Sturm sequences for a biaxial spin 8 in a field

A spin 8 has H = D(Sᶻ)² + bSᶻ + g[(S⁺)² + (S⁻)²]/2, in the sector of even Sᶻ. Enclose the two lowest levels E₀ and E₁ for
  (a) D = −1, b = 4, g = 3
  (b) D = −1, b = −6, g = 1
  (c) D = −1, b = −1, g = 2
  (d) D = 3, b = −3, g = 1

Bounds are rounded outwards (lower ones down, upper ones up), and square roots are rounded up. Percentages come from the rounded numbers as printed, and are rounded up.

(a) In the states with Sᶻ = 2k − 8, for k = 0 to 8, H is tridiagonal, and the squared element from k to k + 1 is cₖ = g²(k + 1)(2k + 1)(8 − k)(15 − 2k). The diagonal is d = (−96, −60, −32, −12, 0, 4, 0, −12, −32), and c = (1080, 4914, 8910, 11340, 11340, 8910, 4914, 1080). With √c ≤ (32.9, 70.1, 94.4, 106.5, 106.5, 94.4, 70.1, 32.9), Gershgorin gives E₀ ≥ −213. Gaussian elimination writes H − E as a sum of squares, weighted by the pivots q₀ = d₀ − E and qₖ₊₁ = dₖ₊₁ − E − cₖ/qₖ. By Sylvester's law of inertia, as many are negative as there are levels below E. They are exact fractions, shown rounded:
E | pivots (rounded) | levels below E
−191 | 95.00, 119.63, 117.92, 103.44, 81.37, 55.64, 30.87, 19.84, 104.56 | 0
−190 | 94.00, 118.51, 116.54, 101.54, 78.32, 49.21, 8.96, −370.74, 160.91 | 1
−143 | 47.00, 60.02, 29.13, −174.88, 207.84, 92.44, 46.61, 25.58, 68.78 | 1
−142 | 46.00, 58.52, 26.03, −212.28, 195.42, 87.97, 40.72, 9.31, −5.98 | 2
So −191 < E₀ < −190 and −143 < E₁ < −142. E₁ − E₀ is 48 to within 2.1%.

(b) The diagonal is d = (−16, 0, 8, 8, 0, −16, −40, −72, −112), and c = (120, 546, 990, 1260, 1260, 990, 546, 120). With √c ≤ (11, 23.4, 31.5, 35.5, 35.5, 31.5, 23.4, 11), Gershgorin gives E₀ ≥ −123.
E | pivots (rounded) | levels below E
−116 | 100.00, 114.80, 119.24, 115.70, 105.11, 88.01, 64.75, 35.57, 0.63 | 0
−115 | 99.00, 113.79, 118.20, 114.62, 104.01, 86.89, 63.61, 34.42, −0.49 | 1
−87 | 71.00, 85.31, 88.60, 83.83, 71.97, 53.49, 28.49, −4.16, 3.83 | 1
−86 | 70.00, 84.29, 87.52, 82.69, 70.76, 52.19, 27.03, −6.20, −6.64 | 2
So −116 < E₀ < −115 and −87 < E₁ < −86. E₁ − E₀ is 29 to within 3.5%.

(c) The diagonal is d = (−56, −30, −12, −2, 0, −6, −20, −42, −72), and c = (480, 2184, 3960, 5040, 5040, 3960, 2184, 480). With √c ≤ (22, 46.8, 63, 71, 71, 63, 46.8, 22), Gershgorin gives E₀ ≥ −142.
E | pivots (rounded) | levels below E
−129 | 73.00, 92.42, 93.37, 84.59, 69.42, 50.40, 30.42, 15.21, 25.44 | 0
−128 | 72.00, 91.33, 92.09, 83.00, 67.28, 47.08, 23.89, −5.40, 144.88 | 1
−101 | 45.00, 60.33, 52.80, 24.00, −108.99, 141.24, 52.96, 17.76, 1.98 | 1
−100 | 44.00, 59.09, 51.04, 20.41, −146.89, 128.31, 49.14, 13.55, −7.42 | 2
So −129 < E₀ < −128 and −101 < E₁ < −100. E₁ − E₀ is 28 to within 3.6%.

(d) The diagonal is d = (216, 126, 60, 18, 0, 6, 36, 90, 168), and c = (120, 546, 990, 1260, 1260, 990, 546, 120). With √c ≤ (11, 23.4, 31.5, 35.5, 35.5, 31.5, 23.4, 11), Gershgorin gives E₀ ≥ −71.
E | pivots (rounded) | levels below E
−51 | 267.00, 176.55, 107.91, 59.83, 29.94, 14.91, 20.62, 114.52, 217.95 | 0
−50 | 266.00, 175.55, 106.89, 58.74, 28.55, 11.87, 2.56, −73.10, 219.64 | 1
−9 | 225.00, 134.47, 64.94, 11.76, −98.19, 27.83, 9.43, 41.10, 174.08 | 1
−8 | 224.00, 133.46, 63.91, 10.51, −111.89, 25.26, 4.81, −15.55, 183.72 | 2
So −51 < E₀ < −50 and −9 < E₁ < −8. E₁ − E₀ is 42 to within 2.4%.